Building the Kantorovich potential of three electrons on 10 sites of a triangular lattice

A finite lattice model has three electrons, at most one per site. Along two unit vectors at 60°, the sites are A (2,0), B (3,0), C (1,1), D (3,1), E (2,2), F (3,2), G (0,3), H (1,3), J (2,3), K (3,3):

   A B
  C   D
     E F
  G H J K

The Coulomb pair energy 60/r is rounded to w = 60, 35, 30, 23, 20, 17, 17 at squared distances r² = 1, 3, 4, 7, 9, 12, 13. The mean occupations are ρ = A 0.15, B 0.2, C 0.2, D 0.45, E 0.7, F 0.35, G 0.15, H 0.35, J 0.35, K 0.1. A plan is a mixture of configurations (lists of occupied sites) with these means, and V is the least mean repulsion of any plan. No quantum state with these occupations has less.

The pair energies are
   B  C  D  E  F  G  H  J  K
A 60 60 35 30 23 23 23 20 17
B    35 60 35 30 20 23 23 20
C       30 35 23 35 30 23 17
D          60 60 23 30 35 30
E             60 35 60 60 35
F                23 35 60 60
G                   60 30 20
H                      60 30
J                         60

Given any potential u on the sites, call a configuration's repulsion minus its sum of u its net energy. If c is the lowest of the 120 net energies, averaging gives V ≥ c + Σ u_i ρ_i. Start from u = 0. The lowest configurations are AGK, BGK, so V ≥ c = 23 + 17 + 20 = 60.

If every lowest configuration has at most k electrons in a set S, but ρ(S) > k, raising u on S by δ gains δ(ρ(S) − k), until a fuller configuration ties. Each step scans many sets for an S with a large gain. It lists the configurations that are lowest, then one that ties with them soonest and its present net energy.
1. S = DEFHJ has ρ = 2.2 but gets none from AGK, BGK. AFG has 1 there, at 69, so δ = 9. Now u = (0, 0, 0, 9, 9, 9, 0, 9, 9, 0), c = 60, V ≥ 79.8.
2. S = DEF has ρ = 1.5 but gets at most 1 from AFG, AGK, BGK. DFG has 2 there, at 106 − 9 − 9 = 88, so δ = 28. Now u = (0, 0, 0, 37, 37, 37, 0, 9, 9, 0), c = 32, V ≥ 93.8.
3. S = BDEHJ has ρ = 2.05 but gets at most 1 from AFG, DFG. ADH has 2 there, at 88 − 37 − 9 = 42, so δ = 10. Now u = (0, 10, 0, 47, 47, 37, 0, 19, 19, 0), c = 22, V ≥ 104.3.
4. S = EHJ has ρ = 1.4 but gets at most 1 from ADH, BFH, CDJ, DFG, DFH, DGJ. DEH has 2 there, at 150 − 47 − 47 − 19 = 37, so δ = 15. Now u = (0, 10, 0, 47, 62, 37, 0, 34, 34, 0), c = 7, V ≥ 110.3.
5. S = EFJK has ρ = 1.5 but gets at most 1 from ADH, BFH, CDJ, DEH, DFH, DGJ. BEJ has 2 there, at 118 − 10 − 62 − 34 = 12, so δ = 5. Now u = (0, 10, 0, 47, 67, 42, 0, 34, 39, 5), c = 2, V ≥ 112.8.
6. S = CEFGHJK has ρ = 2.2 but gets 2 from BEJ, BFH, CDJ, DEH, DEJ, DFH, DGJ. CEF has 3 there, at 118 − 67 − 42 = 9, so δ = 7. Now u = (0, 10, 7, 47, 74, 49, 7, 41, 46, 12), c = −12, V ≥ 114.2.
7. S = AK has ρ = 0.25 but gets none from BEJ, BFH, CDJ, CEF, DEH, DEJ, DFH, DGJ, EFG. AEF has 1 there, at 113 − 74 − 49 = −10, so δ = 2. Now u = (2, 10, 7, 47, 74, 49, 7, 41, 46, 14), c = −12, V ≥ 114.7.

The lowest configurations can now be mixed into ρ, and such a plan attains the bound:
probability | configuration | repulsion | sum of u
0.2 | CEF | 35 + 23 + 60 = 118 | 130
0.2 | DEH | 60 + 30 + 60 = 150 | 162
0.15 | BEJ | 35 + 23 + 60 = 118 | 130
0.15 | DGJ | 23 + 35 + 30 = 88 | 100
0.1 | AEF | 30 + 23 + 60 = 113 | 125
0.1 | DHK | 30 + 30 + 30 = 90 | 102
0.05 | AEJ | 30 + 20 + 60 = 110 | 122
0.05 | BFH | 30 + 23 + 35 = 88 | 100
Hence V = 0.2·118 + 0.2·150 + 0.15·118 + 0.15·88 + 0.1·113 + 0.1·90 + 0.05·110 + 0.05·88 = 114.7, which is 53.17 below the mean field, Σ_{i<j} w_ij ρ_i ρ_j ≈ 167.87. Relative to that 53.17, the gap was 103% initially, 39% after step 2, 8.3% after step 4 and 0.94% after step 6.

An error in the potential leaves the bound valid, at this price:
change | a lowest configuration | change in c | change in Σ u_i ρ_i | loss
u_E + 5 | AEF | −5 | 3.5 | 1.5
u_E − 5 | BFH | 0 | −3.5 | 3.5
u_F + 5 | AEF | −5 | 1.75 | 3.25
u_F − 5 | AEJ | 0 | −1.75 | 1.75
u_J + 5 | AEJ | −5 | 1.75 | 3.25
u_J − 5 | AEF | 0 | −1.75 | 1.75
u_C + 5 | CDJ | −5 | 1 | 4
u_C − 5 | AEF | 0 | −1 | 1